A ground-state bootstrap for a spin-½ chain with XYY, YIY and XZ terms

Each site n ∈ ℤ has a spin ½, with Pauli matrices Xₙ, Yₙ, Zₙ, and

H = Σₙ [−XₙYₙ₊₁Yₙ₊₂ + 0.5 YₙYₙ₊₂ − 0.75 XₙZₙ₊₁].

Without a trial state, bound ⟨YₙYₙ₊₂⟩ and the energy per site, e, in every translation-invariant ground state.

Bounds are rounded outwards (lower ones down, upper ones up). Widths and percentages come from the printed bounds.

A ground state is stationary and no local operator A can lower its energy, so ⟨[H, A]⟩ = 0 and ⟨A†[H, A]⟩ ≥ 0. Here

[H, Xₙ] = 2i(−0.75Xₙ₋₁Yₙ − 0.5Yₙ₋₂Zₙ − 0.5ZₙYₙ₊₂ + Xₙ₋₂Yₙ₋₁Zₙ + Xₙ₋₁ZₙYₙ₊₁),
[H, Yₙ] = 2i(0.75Xₙ₋₁Xₙ − 0.75ZₙZₙ₊₁ − ZₙYₙ₊₁Yₙ₊₂),
[H, Zₙ] = 2i(0.75YₙZₙ₊₁ + 0.5Yₙ₋₂Xₙ + 0.5XₙYₙ₊₂ − Xₙ₋₂Yₙ₋₁Xₙ − Xₙ₋₁XₙYₙ₊₁ + YₙYₙ₊₁Yₙ₊₂).

A semidefinite program over locally translation-invariant density matrices on four spins gives only ⟨YₙYₙ₊₂⟩ ≥ −1. Each line adds one equation, or the real part of one inequality, rescaled and with its strings translated to the origin. It was picked for its gain and brevity, from up to 12 violated ones tried at that step. Its value at the previous optimum and the program's new bound follow.
- A = 3Y₁ + iZ₁Z₂: ⟨30X₁Z₂ − 4Y₁Y₃ + 22X₁Y₂Y₃⟩ ≥ 9 (was 4.00), and now ⟨YₙYₙ₊₂⟩ ≥ −0.987.
- A = Z₁Y₂: ⟨4X₁X₂ − 4Y₁Y₃ − 2X₁Y₂Y₃ + 3Z₁Z₂Z₃ − 2Y₁X₃Y₄ + 4X₁Y₂X₃Y₄ + 4Z₁Z₂Y₃Y₄⟩ = 0 (was 7.36), and now ⟨YₙYₙ₊₂⟩ ≥ −0.972.
- A = 2Y₁ − X₁Y₂: ⟨8X₁X₂ + 33X₁Z₂ + 4Y₁Y₃ + 24X₁Y₂Y₃ + 6Z₁Z₂Z₃ − 4Y₁X₃Y₄ + 8X₁Y₂X₃Y₄ + 8Z₁Z₂Y₃Y₄⟩ ≥ 0 (was −5.97), and now ⟨YₙYₙ₊₂⟩ ≥ −0.913.
- A = Y₁Z₂: ⟨3Z₁ + 4X₁X₃ − 3X₁X₂Z₃ − 2Y₁Y₂X₃ − 3Y₁Y₂Z₃ − 2Y₁X₂Y₄ − 4Y₁Y₂Y₃Y₄⟩ = 0 (was −0.61), and now ⟨YₙYₙ₊₂⟩ ≥ −0.905.

Starting afresh from ⟨YₙYₙ₊₂⟩ ≤ 1:
- A = Z₁X₂: ⟨2Y₁Y₃ − X₁Y₂Y₃⟩ ≤ 0 (was 2.00), and now ⟨YₙYₙ₊₂⟩ ≤ 0.354.
- A = Y₁: ⟨3X₁X₂ − 3Z₁Z₂ − 4Z₁Y₂Y₃⟩ = 0 (was 1.06), and now ⟨YₙYₙ₊₂⟩ ≤ 0.348.
- A = Z₁Y₂: ⟨4X₁X₂ − 4Y₁Y₃ − 2X₁Y₂Y₃ + 3Z₁Z₂Z₃ − 2Y₁X₃Y₄ + 4X₁Y₂X₃Y₄ + 4Z₁Z₂Y₃Y₄⟩ = 0 (was −2.33), and now ⟨YₙYₙ₊₂⟩ ≤ 0.343.
- A = X₁Y₂: ⟨3X₁ + 4X₁Z₂ − 3X₁Y₂Y₃ − 3X₁Z₂Z₃ − 2Z₁Y₂Y₃ − 2Y₁Z₃Y₄ + 4X₁Y₂Z₃Y₄ − 4X₁Z₂Y₃Y₄⟩ = 0 (was −0.98), and now ⟨YₙYₙ₊₂⟩ ≤ 0.340.

Starting afresh from e ≤ 1.119:
- A = X₂ + 2iX₁Y₂: ⟨39X₁Z₂ − 20Y₁Y₃ + 56X₁Y₂Y₃ − 16X₁Z₂X₃⟩ ≥ 12 (was −64.97), and now e ≤ 0.109.
- A = 2Y₁ + iX₁X₂ + 2Y₁X₂: ⟨6X₁ + 21X₁Z₂ + 6Y₁Y₂ + 6X₁X₃ − 12Y₁Y₃ + 20X₁Y₂Y₃ + 12X₁Z₂X₃ − 12Y₁Z₂Y₃ − 4Z₁Y₂Y₄⟩ ≥ 0 (was −29.38), and now e ≤ 0.060.
- A = Y₁ + Y₂ − iX₁X₂: ⟨9X₁Z₂ − 3Y₁Y₂ + 3Z₁X₂ − 3X₁X₃ − 4Y₁Y₃ + 8X₁Y₂Y₃ + 4Y₁Z₂Y₃⟩ ≥ 3 (was −4.99), and now e ≤ −0.086.

The state may be averaged over complex conjugation and over the Pauli strings that commute with H, which settles many equations. With the remaining ones that fit the window (for single strings A within it), and the inequalities of all A on k adjacent spins, the bounds are as follows. Widths are those of e, relative to the estimate |e| ≈ 0.92728 from the trial state below.

spins | k | equations | ⟨YₙYₙ₊₂⟩ | e | width / |e| | time
3 | 1 | 1 | −1 to 0.906 | −1.327 to 0.128 | 157% | 0.04 s
4 | 2 | 5 | −0.812 to 0.318 | −1.126 to −0.387 | 80% | 0.1 s
5 | 3 | 22 | −0.694 to 0.076 | −0.9710 to −0.606 | 39% | 1 s
6 | 3 | 92 | −0.661 to 0.039 | −0.947 to −0.620 | 35% | 18 s

A matrix-product state of bond dimension 32 has ⟨YₙYₙ₊₂⟩ = −0.2700 and proves e ≤ −0.92728. On five spins:

conditions | ⟨YₙYₙ₊₂⟩
equations only | −0.757 to 0.797
equations, k = 1 | −0.757 to 0.608
equations, k = 2 | −0.744 to 0.252
equations, k = 3 | −0.694 to 0.076
e ≤ −0.92728 only | −0.728 to −0.103
equations, k = 3, e ≤ −0.92728 | −0.668 to −0.151

On five spins positivity alone gives e ≥ −0.9759, and commutators raise that to −0.9710, closing about 10% of its gap to −0.92728. Without a trial state, the best bounds are −0.661 ≤ ⟨YₙYₙ₊₂⟩ ≤ 0.039 and −0.947 ≤ e ≤ −0.620. They come from the first table's row for six spins. The programs' certificates are not printed.